Is there a gap in a qutrit chain with the moves 01 ↔ 10, 12 ↔ 21 and 20 ↔ 22?

Each site of an infinite chain has the states |0⟩, |1⟩, |2⟩, and H = Σhᵢ, where hᵢ acts on 2 consecutive sites as P₁ + P₂ + P₃ + P₄, with orthogonal projectors on
P₁: |01⟩ − 3|10⟩
P₂: 2|12⟩ − 3|21⟩
P₃: |20⟩ − |22⟩
P₄: |11⟩
Bound Δ, the infimum of the positive spectrum over all finite defects and domain walls between zero-energy states.

All bounds are rounded outwards (lower ones down, upper ones up). The percentage width comes from the printed bounds.

The moves conserve the count N(1). Up to period 3, the repeating pattern on which no term acts is 0.

Upper bounds. H maps a finite defect in such patterns only to other shapes and positions of it, and any positive level among these is at least Δ (z is the Bloch phase per step, tried at ±1). A search of hundreds of defects for low levels gave these examples:
- …000 1 000… only hops, in steps of 1. On it 10H = 10 − 3z − 3z⁻¹. At z = 1 this is 2/5.
- …000 2 000… reaches more than 1000 shapes. Keeping 3, 10, 40, 200, 1000 of them, always adding the narrowest neighbour (widths up to 3, 5, 7, 9, 11), and minimizing ⟨H²⟩/⟨H⟩, which ignores zero modes, gives Δ ≤ 0.260, 0.125, 0.0785, 0.0580, 0.0494.

On 3 sites, h₁+h₂ splits the strings on which it acts into connected classes:
001 010 100: [[1,−3,0], [−3,10,−3], [0,−3,9]]/10, eigenvalues 0, 7/10, 13/10
011 101 110: [[11,−3,0], [−3,10,−3], [0,−3,19]]/10, eigenvalues 7/10, 13/10, 2
012 021 102: [[53,−60,−39], [−60,90,0], [−39,0,117]]/130, characteristic polynomial x(65x² − 130x + 63), eigenvalues 0, (65 − √130)/65, (65 + √130)/65
020 022: [[1,−1], [−1,1]]/2, eigenvalues 0, 1
111: 2
112 121 211: [[17,−6,0], [−6,13,−6], [0,−6,22]]/13, eigenvalues 7/13, 19/13, 2
120 122 201 210 212 221: [[105,−65,0,−60,0,0], [−65,105,0,0,−60,0], [0,0,78,−39,0,−65], [−60,0,−39,207,0,0], [0,−60,0,0,130,−60], [0,0,−65,0,−60,155]]/130, eigenvalues 0.0216, 0.312, 0.669, 1.33, …
200 202 220 222: [[1,0,−1,0], [0,1,0,−1], [−1,0,2,−1], [0,−1,−1,2]]/2, characteristic polynomial x(x − 1)(2x² − 4x + 1), eigenvalues 0, (2 − √2)/2, 1, (2 + √2)/2

Lower bounds. Let εₘ be the least nonzero level of m consecutive terms with open ends. Terms more than 1 apart commute, so their products are ≥ 0, and ‖h‖ ≤ 1. Squaring the block and adding its translates, as Knabe did, then gives Δ ≥ (mεₘ − 1)/(m − 1), which no length below makes positive. More flexibly, a semidefinite program makes Σᵢⱼhᵢhⱼ/(m − |i − j|) − γΣhᵢ/m + Y⊗1 − 1⊗Y ≥ 0 on the block, where Y acts on the excited states of m − 1 terms, within each class of strings that they connect. Over all translates Y cancels and only distant products are missing, so H² ≥ γH and Δ ≥ γ.
m | largest matrix | εₘ ≥ | in the class of | unknowns in Y | γ | seconds
2 | 6 | 0.0216 | 120 | 4 | fails (≈ −0.72) | 0.03
3 | 16 | 0.0205 | 0120 | 47 | fails (≈ −0.11) | 0.05
4 | 40 | 0.0204 | 00120 | 360 | 0.00357 | 0.3
5 | 120 | 0.0204 | 000120 | 2751 | 0.0202 | 8
6 | 336 | 0.0204 | 0000120 | – | not run | 0.3

What mattered at m = 4. Each version of that inequality is limited by a worst block state (uncertified), whose products at distance 0, 1, … add up to about the best γ, in units of its energy. With Y = 0 it has ≈0, 1, 50, 49% of its energy on successive terms, whereas Y forces equal shares.
version | % of its energy in the leading parts of h | products by distance | γ
Y = 0 | P₂: 51, P₁: 29, P₃: 20 | 1.000, −1.311, 0.008, 0.0001 | none
no products beyond distance 1 | P₃: 100 | 1.000, −1.207 | none
full | P₃: 93, P₂: 5, P₁: 2 | 1.0000, −1.1044, 0.1022, 0.0058 | 0.00357

So 0.0202 ≤ Δ ≤ 0.0494, a width of 59% of the upper bound.